Bounds on the hydrogen-migration energies of HAlP⁻

HAlP⁻ lies in the yz plane, with z pointing from Al to P and H on the +y side. The geometries, and the symmetries whose lowest states are wanted, are (each labelled in its own group):
∠HAlP | Al–H | Al–P | state | configuration
50° | 1.84 Å | 2.16 Å | ¹A′ in Cs | 9a′² 10a′² 11a′² 3a″² 12a′²
70° | 1.70 Å | 2.17 Å | ¹A′ in Cs | 9a′² 10a′² 11a′² 3a″² 12a′²
90° | 1.65 Å | 2.17 Å | ¹A′ in Cs | 9a′² 10a′² 11a′² 3a″² 12a′²
180° | 1.62 Å | 2.09 Å | ¹A₁ in C₂v | 7σ² 8σ² 9σ² 3π⁴

At each geometry Ĥ is the Coulomb Hamiltonian of 10 electrons (20 more are frozen) in 9 orbitals: the highest occupied orbitals of restricted Hartree–Fock in aug-cc-pVDZ, and the virtual combinations that complete the STO-3G space by largest overlap. Its rounded integrals define a finite-basis problem, not the continuum one. Bound the energy differences, in mEh, from k Lanczos steps on each Hartree–Fock (HF) determinant. Bounds are rounded outwards. Widths are taken from the printed bounds; other table entries, intermediate steps and diagnostics use unrounded values.

As exceptions, Ritz differences, bounds on differences and percentages based on them come from bounds that are already rounded. The percentage after “at least” is rounded down.

Count each spectrum from its own HF energy (−583.218 Eh at 180°), so that the first Lanczos element is a₁ = 0. Later diagonal elements are a_k, and off-diagonal ones b_k. β is the second level rounded down, proved by an untimed Cholesky factorization of the whole matrix with its lowest state lifted. Percentages are the largest uncertified weights of excitations.
∠HAlP | HF energy | states | second level | β | largest part of b₁² | b₁ | a₂ | b₂
50° | −4.4028 | 2744 | 85% 12a′ → 13a′ | 165 | 5.4% 10a′² → 13a′² | 237.74 | 1184.28 | 492.01
70° | 35.40099 | 2744 | 75% 12a′ → 13a′ | 70 | 8.4% 9a′² → 13a′² | 226.96 | 1115.96 | 496.17
90° | 41.57443 | 2744 | 64% 12a′ → 13a′ | 68 | 7.4% 9a′² → 13a′² | 233.07 | 1111.07 | 507.94
180° | 0 | 1436 | 92% 3π → 4π | 179 | 23% 3π² → 4π² | 257.45 | 1187.80 | 554.49

The lowest Ritz value U is an upper bound, and Temple's U − σ²/(β − U) a lower one. Lehmann's, the best from the same moments, is the lowest level after adding the diagonal element that makes β an eigenvalue. Take k = 2. At 180°, U = 1187.80/2 − √(1187.80²/4 + 257.45²) ≈ −53.40, with the residual σ = 554.49×53.40/√(257.45² + 53.40²) = 112.61, so Temple gives −53.40 − 112.61²/232.40 ≈ −108.0. Lehmann's extra element is 179 + 554.49²/(1187.80 − 179 + 257.45²/179) = 401.9, which gives −98.7. At 90°, U = 1111.07/2 − √(1111.07²/4 + 233.07²) ≈ −46.91, with the residual σ = 507.94×46.91/√(233.07² + 46.91²) = 100.22, so Temple gives −46.91 − 100.22²/114.91 ≈ −134.4. Lehmann's extra element is 68 + 507.94²/(1111.07 − 68 + 233.07²/68) = 208.1, which gives −121.2.

To enclose the difference between 90° and 180° (uncertified, 44.89), start from that of the HF energies, add a bound on the first one's correlation energy, and subtract the opposite bound on the second's. The correlation energies shown use Lehmann's bound:
k | ms | correlation, 180° | correlation, 90° | Ritz difference (no bound) | Temple | Lehmann | width/difference
1 | 9 | [−370.3, 0] | [−798.9, 0] | 41.6 | [−757.4, 411.9] | [−757.4, 411.9] | 26
2 | 19 | [−98.7, −53.3] | [−121.2, −46.9] | 48.0 | [−39.6, 102.7] | [−26.4, 93.4] | 2.7
3 | 29 | [−71.4, −60.4] | [−74.1, −53.4] | 48.57 | [18.3, 64.1] | [27.8, 59.6] | 0.71
4 | 38 | [−65.9, −62.2] | [−65.4, −55.8] | 47.97 | [27.6, 54.0] | [38.3, 51.7] | 0.30
6 | 58 | [−63.81, −63.08] | [−61.6, −58.5] | 46.15 | [35.15, 47.90] | [43.05, 46.89] | 0.086
8 | 78 | [−63.46, −63.30] | [−60.59, −59.65] | 45.22 | [41.77, 45.61] | [44.28, 45.39] | 0.025
10 | 98 | [−63.387, −63.356] | [−60.25, −59.91] | 45.02 | [43.960, 45.089] | [44.680, 45.052] | 0.0083
12 | 120 | [−63.374, −63.367] | [−60.100, −60.010] | 44.93 | [44.666, 44.947] | [44.841, 44.939] | 0.0022

Against the uncertified −63.37 and −60.06, the printed upper bounds at k = 4 are off by 1.17 and 4.26, which cancel to 3.09 in their difference. In the enclosure they add, along with Lehmann's 2.53 and 5.34, to 13.3 before its own rounding. The first row to prove that 90° lies above 180° is k = 3. Correlation within this space raises the difference by at least 7.8%.

∠HAlP | largest weights (uncertified) | correlation, k = 12 | above 180° | kJ/mol | CCSD(T), kJ/mol
50° | 95% RHF | [−52.763, −52.758] | [6.201, 6.214] | [16.28, 16.32] | 1.4
70° | 92% RHF | [−54.339, −54.273] | [44.428, 44.502] | [116.64, 116.84] | 93.8
90° | 90% RHF and 1.5% 3a″ 12a′ → 13a′ 4a″ | [−60.100, −60.010] | [44.841, 44.939] | [117.73, 117.99] | 86.2
180° | 93% RHF and 2.2% 3π² → 4π² | [−63.374, −63.367] | 0 | 0 | 0

No other symmetry of the same spin in this space falls below these bounds. So in this model any path from 180° through the 90° geometry climbs at least 117.73 kJ/mol; other paths are not bounded. The last column, uncertified, correlates the valence electrons in all of aug-cc-pVDZ. It puts 90° 27% below the middle of its interval, an effect of the small space that the bounds do not cover.